Two electrons and a fixed charge of −1 in a cavity of radius 1, lowest ³Pᵉ state: a lower bound from the local energy, built term by term

Electrons 1 and 2 move around a fixed centre of charge −1. Their distances from it are a and b, and from each other u, and ∇ acts on the coordinates of both. A hard wall confines them to a ≤ 1 and b ≤ 1. E is the lowest level with orbital angular momentum 1 and even parity. In atomic units
  H = −∇²/2 + V, with V = 1/a + 1/b + 1/u.
A large variational calculation gives E ≈ 25.1614 (computed). The task is to prove a lower bound without a basis set.

Use Hylleraas's coordinates s = a + b, t = a − b and u. Let p = ab, and let c = (a² + b² − u²)/(2ab) be the cosine of the angle at the centre. So V = 1/u + s/p, and the configurations are |t| ≤ u ≤ s, with a ≤ 1 and b ≤ 1. The Cartesian coordinates x₁, y₁, x₂, y₂ are measured from the centre. The lowest state with angular momentum 0 about the z axis is unique and has no nodes beyond those that its symmetry forces, so it is χ times a function of s, t and u that is even in t, where χ = x₁y₂ − y₁x₂. As ∇²χ = 0, ∇²(χf) = χΔf, where Δf = ∇²f + 2∇χ·∇f/χ. Then
  |∇s|² = 2, |∇t|² = 2, |∇u|² = 2, ∇s·∇t = 0, ∇s·∇u = s(1 − c)/u, ∇t·∇u = t(1 + c)/u, Δs = 4s/p, Δt = −4t/p, Δu = 8/u.

The local energy of φ = χ exp(−S) is
  W = Hφ/φ = V + ΔS/2 − |∇S|²/2.
For any state ψ of this form, integration by parts gives ⟨ψ|H − W|ψ⟩ = ∫|∇ψ − ψ∇φ/φ|²/2 ≥ 0, so E ≥ inf W (Barta's inequality). Here S must be finite inside the region. It may have cusps, but no kink across a surface, which would add a delta function to W. W is concave in the coefficients of S, so optimizing them is a convex problem with one constraint for each configuration, and only a few constraints are active. Adding a multiple of f to S changes W at the rate Δf/2 − ∇S·∇f. It can raise the best bound by at most its coefficient times the sum of these rates, weighted by the active constraints' Lagrange multipliers. Limits are for ε → 0⁺. Where W diverges, the constraint is that its leading coefficient is not negative, and the rates are those of that coefficient. The rates use the printed coefficients. Multipliers and optimized values are only computed. The multipliers add up to 1, apart from those where W diverges, and negligible ones are left out. “Proved” means that W ≥ the bound, with its denominators cleared, was verified rigorously for all configurations by Bernstein subdivision. Proved bounds are rounded down, and the gaps and their percentages come from the bounds and E as printed.

Start with S = αs + βu + γ(ln(1 − a²) + ln(1 − b²)), for which
  W = (4β + 1)/u − β² + (2α + 1)s/p − 5γ/(1 − a²) − 2γa²/(1 − a²)² − 5γ/(1 − b²) − 2γb²/(1 − b²)² − (α − γa/(1 − a²) − γb/(1 − b²))² − (γb/(1 − b²) − γa/(1 − a²))² − βs(1 − c)(α − γa/(1 − a²) − γb/(1 − b²))/u − βt(1 + c)(γb/(1 − b²) − γa/(1 − a²))/u.
With γ = −1, β = −0.1 and α = 1, E ≥ 21.9 is proved, which leaves a gap of 3.3 to the computed E.
At the optimum, the active constraints are:
  (1) s = 1.26, t = 0, u = 0.9 (91° apart as seen from the centre): multiplier 1
  (2) s = 1, t = 1 − ε, u = 1 (electron 2 at the centre, electron 1 at the wall, in line on opposite sides of the centre): ε²W → −2γ² − 2γ, multiplier 3.8
Constraint (1) lies on t = 0, where
  W = −β²(s² − u²)/s² + 4(2α + 1)/s + (4β + 1)/u − 40γ/(4 − s²) − 16γs²/(4 − s²)² − (α + βu/s − 4γs/(4 − s²))².

Each new term comes from a scan of simple ones, with constants sized from the variational wave function. Every candidate in turn is added, with all the coefficients roughly optimized, and one is picked by how much of the gap it closes, with a penalty for a long Δf. The other candidates shown are sampled afterwards, favouring those that gain, but leaving out any that beat it or nearly tie. Pairs of the candidates shown are tried too, though some may be skipped. A pair is kept only if it looks clearly better than those tried that include the term picked and have no tiny coefficient. The search also tries dropping a term that it added earlier, or changing any constant in it. These tries are reported only when they are adopted.

Round 1. About 100 candidates are tried for a term δf, including these:
  f = t²/(3 + s)³, Δf = 4/(3 + s)³ − 8t²/(p(3 + s)³) − 12st²/(p(3 + s)⁴) + 24t²/(3 + s)⁵.
  f = t⁴/(1 + s)³, Δf = 24t²/(1 + s)³ − 16t⁴/(p(1 + s)³) − 12st⁴/(p(1 + s)⁴) + 24t⁴/(1 + s)⁵.
  f = a⁴ + b⁴, Δf = 28a² + 28b².
  f = a² + b², Δf = 20.
  f = u²/(3 + u), Δf = 20/(3 + u) − 16u/(3 + u)² + 4u²/(3 + u)³.
One more from the sample is left out, because its weighted sum of rates is unreliable.
With all the coefficients optimized again:
  f | rates at (1), (2) | weighted sum | best δ | bound
  t²/(3 + s)³ | 0.026, 0 | 0.026 | 41 | 23.1
  t⁴/(1 + s)³ | 0, 0 | 0 | no gain (meaning under about 1% of what is left to gain)
  a⁴ + b⁴ | 5.1, 0 | 5.1 | 0.58 | 24.2
  a² + b² | 2.4, 0 | 2.4 | 1.4 | 24.7
  u²/(3 + u) | 0.40, 0 | 0.4 | 0.26 | 22.1
Keep a² + b², so that S = αs + βu + γ(ln(1 − a²) + ln(1 − b²)) + δ(a² + b²).
With δ = 1.35, γ = −1, β = −0.12 and α = −0.49, E ≥ 24.71 is proved, which leaves a gap of 0.45.
At the optimum, the active constraints are:
  (1) s = 1.36, t = 0, u = 0.87 (80° apart as seen from the centre): multiplier 0.96
  (2) s = 0.7, t = 0.6, u = 0.7 (in line on opposite sides of the centre): multiplier 0.04
  (3) s = 1, t = 1 − ε, u = 1 (electron 2 at the centre, electron 1 at the wall, in line on opposite sides of the centre): ε²W → −2γ² − 2γ, multiplier 3

Round 2. About 90 candidates are tried for a term ηf, including these:
  f = s²u, Δf = 4s²(3 − c)/u + 4u + 8s²u/p.
  f = a⁴ + b⁴.
  f = ln(1 + u), Δf = 8/(u(1 + u)) − 2/(1 + u)².
  f = u²/(3 + s)³, Δf = 20/(3 + s)³ − 12s(1 − c)/(3 + s)⁴ − 12su²/(p(3 + s)⁴) + 24u²/(3 + s)⁵.
With all the coefficients optimized again:
  f | rates at (1), (2), (3) | weighted sum | best η | bound
  s²u | 0.94, 45, 0 | 2.7 | 0.025 | 24.77
  a⁴ + b⁴ | 3.4, 2.2, 0 | 3.4 | 0.11 | 24.98
  ln(1 + u) | −0.35, 1.2, 0 | −0.29 | −0.25 | 24.80
  u²/(3 + s)³ | 0.020, −0.24, 0 | 0.0096 | 1.6 | 24.74
Keep a⁴ + b⁴, so that S = αs + βu + γ(ln(1 − a²) + ln(1 − b²)) + δ(a² + b²) + η(a⁴ + b⁴).
With η = 0.1, δ = 1.25, γ = −1, β = −0.11 and α = −0.446, E ≥ 24.973 is proved, which leaves a gap of 0.19.
At the optimum, the active constraints are:
  (1) s = 0.9, t = 0, u = 0.9 (in line on opposite sides of the centre): multiplier 0.54
  (2) s = 1.57, t = 0.00117, u = 0.83 (64° apart as seen from the centre): multiplier 0.46
  (3) s = 1, t = 1 − ε, u = 1 (electron 2 at the centre, electron 1 at the wall, in line on opposite sides of the centre): ε²W → −2γ² − 2γ, multiplier 1.7
Constraint (1) lies on s = u, t = 0, where
  W = (8α + 4β + 5)/u + 10δ + 7ηu² − 40γ/(4 − u²) − 16γu²/(4 − u²)² − (α + β + δu + 0.5ηu³ − 4γu/(4 − u²))².

Round 3. About 90 candidates are tried for a term ζf, including these:
  f = u/(1 + s)², Δf = 8/(u(1 + s)²) − 4s(1 − c)/(u(1 + s)³) − 8su/(p(1 + s)³) + 12u/(1 + s)⁴.
  f = t², Δf = 4 − 8t²/p.
  f = ln(1 + s), Δf = 4s/(p(1 + s)) − 2/(1 + s)².
  f = u/(0.5 + s), Δf = 8/(u(0.5 + s)) − 2s(1 − c)/(u(0.5 + s)²) − 4su/(p(0.5 + s)²) + 4u/(0.5 + s)³.
  f = t⁴/(3 + s)⁴, Δf = 24t²/(3 + s)⁴ − 16t⁴/(p(3 + s)⁴) − 16st⁴/(p(3 + s)⁵) + 40t⁴/(3 + s)⁶.
  f = ln(0.5 + s), Δf = 4s/(p(0.5 + s)) − 2/(0.5 + s)².
With all the coefficients optimized again:
  f | rates at (1), (2), (3) | weighted sum | best ζ | bound
  u/(1 + s)² | −1.3, 0.45, 0 | −0.50 | −0.17 | 25.054
  t² | 2, 2.0, 0 | 2 | 0.030 | 25.021
  ln(1 + s) | 2.58, −2.64, 0 | 0.18 | 0.27 | 25.012
  u/(0.5 + s) | −2.2, 0.65, 0 | −0.89 | −0.098 | 25.050
  t⁴/(3 + s)⁴ | 0, 0.000000038, 0 | 0.000000017 | no gain
  ln(0.5 + s) | 3.36, −3.32, 0 | 0.29 | 0.16 | 25.009
Keep u/(1 + s)², so that S = αs + βu + γ(ln(1 − a²) + ln(1 − b²)) + δ(a² + b²) + η(a⁴ + b⁴) + ζu/(1 + s)².
With ζ = −0.17, η = 0.12, δ = 1.23, γ = −1, β = −0.08 and α = −0.467, E ≥ 25.05 is proved, which leaves a gap of 0.11.
At the optimum, the active constraints are:
  (1) s = 0.93, t = 0, u = 0.8 (119° apart as seen from the centre): multiplier 0.42
  (2) s = 1.6, t = 0, u = 0.94 (72° apart as seen from the centre): multiplier 0.35
  (3) s = 1.11, t = 0.32, u = 0.92 (108° apart as seen from the centre): multiplier 0.23
  (4) s = 1, t = 1 − ε, u = 1 (electron 2 at the centre, electron 1 at the wall, in line on opposite sides of the centre): ε²W → −2γ² − 2γ, multiplier 1.6
  (5) s = ε + ε², t = 0, u = ε² (both at the centre, in the same direction from the centre): ε²W → 4β + 4ζ + 1, multiplier 0.079

Round 4. About 80 candidates are tried for a term κf, including these:
  f = u²/(0.5 + s)³, Δf = 20/(0.5 + s)³ − 12s(1 − c)/(0.5 + s)⁴ − 12su²/(p(0.5 + s)⁴) + 24u²/(0.5 + s)⁵.
  f = su², Δf = 4s(6 − c) + 4su²/p.
  f = t².
  f = ln(3 + u), Δf = 8/(u(3 + u)) − 2/(3 + u)².
  f = u/(0.5 + s)², Δf = 8/(u(0.5 + s)²) − 4s(1 − c)/(u(0.5 + s)³) − 8su/(p(0.5 + s)³) + 12u/(0.5 + s)⁴.
With all the coefficients optimized again:
  f | rates at (1), (2), (3), (4), (5) | weighted sum | best κ | bound
  u²/(0.5 + s)³ | −1.2, 0.55, −0.90, 0, 0 | −0.52 | −0.034 | 25.061
  su² | 11, −9.6, 6.0, 0, 0 | 2.6 | 0.0035 | 25.057
  t² | 2, 2, −1.3, 0, 0 | 1.2 | 0.0085 | 25.059
  ln(3 + u) | 0.43, −0.78, −0.19, 0, 1.3 | −0.033 | −0.79 | 25.072
  u/(0.5 + s)² | −1.8, 0.88, −1.1, 0, 16 | 0.56 | 0.042 | 25.065
Keep ln(3 + u), so that S = αs + βu + γ(ln(1 − a²) + ln(1 − b²)) + δ(a² + b²) + η(a⁴ + b⁴) + ζu/(1 + s)² + κ ln(3 + u).
With κ = −0.8, ζ = −0.085, η = 0.12, δ = 1.21, γ = −1, β = 0.102 and α = −0.424, E ≥ 25.07 is proved, which leaves a gap of 0.091.
At the optimum, the active constraints are:
  (1) s = 0.9, t = 0, u = 0.75 (113° apart as seen from the centre): multiplier 0.55
  (2) s = 1.58, t = 0, u = 0.89 (69° apart as seen from the centre): multiplier 0.34
  (3) s = 1.55, t = 0, u = 1.55 (in line on opposite sides of the centre): multiplier 0.11
  (4) s = 1, t = 1 − ε, u = 1 (electron 2 at the centre, electron 1 at the wall, in line on opposite sides of the centre): ε²W → −2γ² − 2γ, multiplier 1.7
  (5) s = ε + ε², t = 0, u = ε² (both at the centre, in the same direction from the centre): ε²W → 4β + 4ζ + 4κ/3 + 1, multiplier 0.058

Round 5. About 70 candidates are tried for a term νf, including these:
  f = t²/(1 + u)², Δf = 4/(1 + u)² − 8t²/(p(1 + u)²) − 8t²(3 + c)/(u(1 + u)³) + 12t²/(1 + u)⁴.
  f = t²u/s², Δf = 8t²(1 + c)/(s²u) + 4u/s² + 12t²u/s⁴ − 16t²u/(s²p).
  f = 1/(2 + s + u), Δf = −8/(u(2 + s + u)²) − 4s/(p(2 + s + u)²) + 8/(2 + s + u)³ + 4s(1 − c)/(u(2 + s + u)³).
  f = ln(0.3 + u²), Δf = 20/(0.3 + u²) − 8u²/(0.3 + u²)².
  f = s²u.
With all the coefficients optimized again:
  f | rates at (1), (2), (3), (4), (5) | weighted sum | best ν | bound
  t²/(1 + u)² | 0.65, 0.56, 0.31, 0, 0 | 0.58 | 0.075 | 25.104
  t²u/s² | 1.9, 0.71, 1.3, 0, 0 | 1.4 | 0.013 | 25.086
  1/(2 + s + u) | −0.44, 0.50, 0.61, 0, −1 | −0.063 | −0.48 | 25.093
  ln(0.3 + u²) | 3.66, −4.02, −10.2, 0, 0 | −0.48 | −0.0080 | 25.074
  s²u | 14, −18, −39, 0, 0 | −2.7 | −0.0020 | 25.077
Keep t²/(1 + u)², so that S = αs + βu + γ(ln(1 − a²) + ln(1 − b²)) + δ(a² + b²) + η(a⁴ + b⁴) + ζu/(1 + s)² + κ ln(3 + u) + νt²/(1 + u)².
With ν = 0.07, κ = −1, ζ = −0.058, η = 0.13, δ = 1.18, γ = −1, β = 0.1414 and α = −0.389, E ≥ 25.102 is proved, which leaves a gap of 0.059.

In all, S = −0.389s + 0.1414u − (ln(1 − a²) + ln(1 − b²)) + 1.18(a² + b²) + 0.13(a⁴ + b⁴) − 0.058u/(1 + s)² − ln(3 + u) + 0.07t²/(1 + u)²
gives E ≥ 25.102. The gap is 1.8% of the first one. Optimized, all the terms give 25.104, and leaving out one that was added earlier would give:
  without a² + b²: 24.38
  without a⁴ + b⁴: 24.80
  without u/(1 + s)²: 25.083
  without ln(3 + u): 25.059